One biased qubit and two modes with transverse and rotating-wave coupling

With Pauli matrices X, Y, Z and untruncated oscillators a and b, in units of a's quantum,
H = 0.1X + 0.25Z + a†a + b†b + 0.6X(a + a†) + [(X − iY)b† + h.c.].
Bound the ground energy E from below, by sums of squares and by constraints on the ground state's moments.

Bounds are rounded outwards (lower ones down, upper ones up). Gaps and percentages come from the printed numbers, unless stated otherwise.

H is real. A Ritz state with up to 10 quanta gives E ≤ −1.7469451, which is S ≈ 1.48 below the uncoupled level at −0.269. Dropping the squares A†A with A = 0.6X + a and A†A with A = X − iY + b leaves −2.36 + 0.1X − 1.75Z, so E ≥ −4.1129, a gap of 1.6 S.

Any other squares A†A may be dropped too, if what remains acts on the qubit alone. Letting A combine a, a†, b, b† and qubit operators of the same symmetry gives −2.6481, closing 62% of that gap. Further terms in A, the best pair first, with the runners-up in brackets:
Zb and Zb†: −1.8383, 96% closed (in their place, the pair with Za would reach about −2.4205 and that with Xb −2.6470).
Xb and Xb†: −1.8187, 97% closed (in their place, the pair with iYb would reach about −1.8199 and that with Za −1.8246).
Za and Za†: −1.8051, 98% closed (in their place, the pair with Xa would reach about −1.8144 and that with iYb −1.8172).

Pruned and rounded, such a certificate is H = R + Σ Qᵢⱼvᵢ†vⱼ, with Q positive semidefinite and given by its lower triangle:
v = (X, a, a†, b, b†, Zb, Zb†),
Q = [1.49; 0.42, 0.95; 0.18, 0, 0.05; 0.58, −0.07, 0.05, 0.4; 0.42, −0.05, 0.07, 0.19, 0.16; −0.52, −0.07, −0.1, −0.15, −0.18, 0.26; 0.48, 0.1, 0.07, 0.18, 0.15, −0.19, 0.18].
Expanding reproduces H's terms with oscillators, for example:
Xa: 0.42 + 0.18 = 0.6
Xb: 0.58 + 0.42 = 1
iYb: 0.52 + 0.48 = 1
a†a: 0.95 + 0.05 = 1
b†b: 0.4 + 0.16 + 0.26 + 0.18 = 1
ab: −0.05 + 0.05 = 0
b†a: −0.07 + 0.07 = 0
b²: 0.19 − 0.19 = 0
Zab: 0.1 − 0.1 = 0
Zb†a: −0.07 + 0.07 = 0
What remains is R = −1.88 + 0.1X − 0.05Z, whose lowest eigenvalue gives E ≥ −1.992. This short version closes 90% of the first gap.

Allowing every A that is linear in the oscillators is the same as minimizing ⟨H⟩ over moments of degree 2 with all ⟨A†A⟩ ≥ 0, and gives −1.7998. An eigenstate also has ⟨[H, O]⟩ = 0, which that optimum violates. Of the most violated cases, these four gain most, with shares from unrounded bounds:
[H, Xa] = −0.6 − Xa + 0.5iYa + 2(Zab − Zb†a) has the mean 0.24. Imposed alone, it closes 28% of what is left.
[H, Xb] = −1 − Z − Xb + 0.5iYb + 2(Zb² − Zb†b) has the mean 0.37. Imposed alone, it closes 25% of what is left.
[H, iYa] = −0.6Z + 0.5Xa − iYa − 0.2Za − 1.2(Za² + Za†a) − 2(Zab + Zb†a) has the mean −0.30. Imposed alone, it closes 13% of what is left.
[H, iYb] = −1 − Z + 0.5Xb − iYb − 0.2Zb − 1.2(Zab + Za†b) − 2(Zb² + Zb†b) has the mean −0.34. Imposed alone, it closes 8.9% of what is left.
A ground state has ⟨O†[H, O]⟩ ≥ 0 as well, since O cannot lower its energy. The cases that limit the fourth moments are
O = a²: ⟨1.2Xa†²a + 2a†²a²⟩ ≤ 0.
O = ab: ⟨Xa†b†a − iYa†b†a + 0.6Xa†b†b + 2a†b†ab⟩ ≤ 0.
O = b²: ⟨2Xb†²b − 2iYb†²b + 2b†²b²⟩ ≤ 0.

In the table O runs over the products whose commutator fits the degree, and ⟨Oᵢ†[H, Oⱼ]⟩ is a positive matrix.
constraints | moments | lower bound | gap/S | time
degree 2: squares | 32 | −1.7998 | 0.036 | 20 ms
and [H, O] | 32 | −1.7608 | 0.0094 | 20 ms
and O†[H, O] | 32 | −1.7604 | 0.0091 | 30 ms
degree 4: squares alone | 145 | −1.7998 | 0.036 | 0.1 s
and O†[H, O] for O = a², ab, b² | 145 | −1.7549 | 0.0054 | 60 ms
and [H, O] | 145 | −1.7483 | 9.2e-4 | 90 ms
and O†[H, O] | 145 | −1.7469506 | 3.7e-6 | 0.2 s
Squares of degree 4 alone gain nothing, as their quartic terms cannot cancel. The solver's residuals are bounded with the ground state's ‖aᵏψ‖ ≤ 0.6ᵏ and ‖bᵏψ‖ ≤ 2ᵏ, which follow from taking those powers for O. Maximizing ⟨H⟩ under the last row's constraints gives E ≤ −1.7387 with no trial state.

With ⟨H⟩ held below the Ritz bound, the sixth row encloses these moments of the equal mixture of ground states:
moment | first row's optimum (uncertified) | proved
⟨X⟩ | −0.280 | [−0.64, −0.52]
⟨Z⟩ | 0.073 | [0.069, 0.075]
⟨Xa⟩ | −0.483 | [−0.42, −0.40]
⟨Xb⟩ | −0.799 | [−0.72, −0.68]
⟨iYb⟩ | −0.306 | [−0.36, −0.34]
⟨a²⟩ | 0.290 | [0.240, 0.251]
⟨a†a⟩ | 0.248 | [0.19, 0.22]
⟨b†b⟩ | 0.750 | [0.64, 0.73]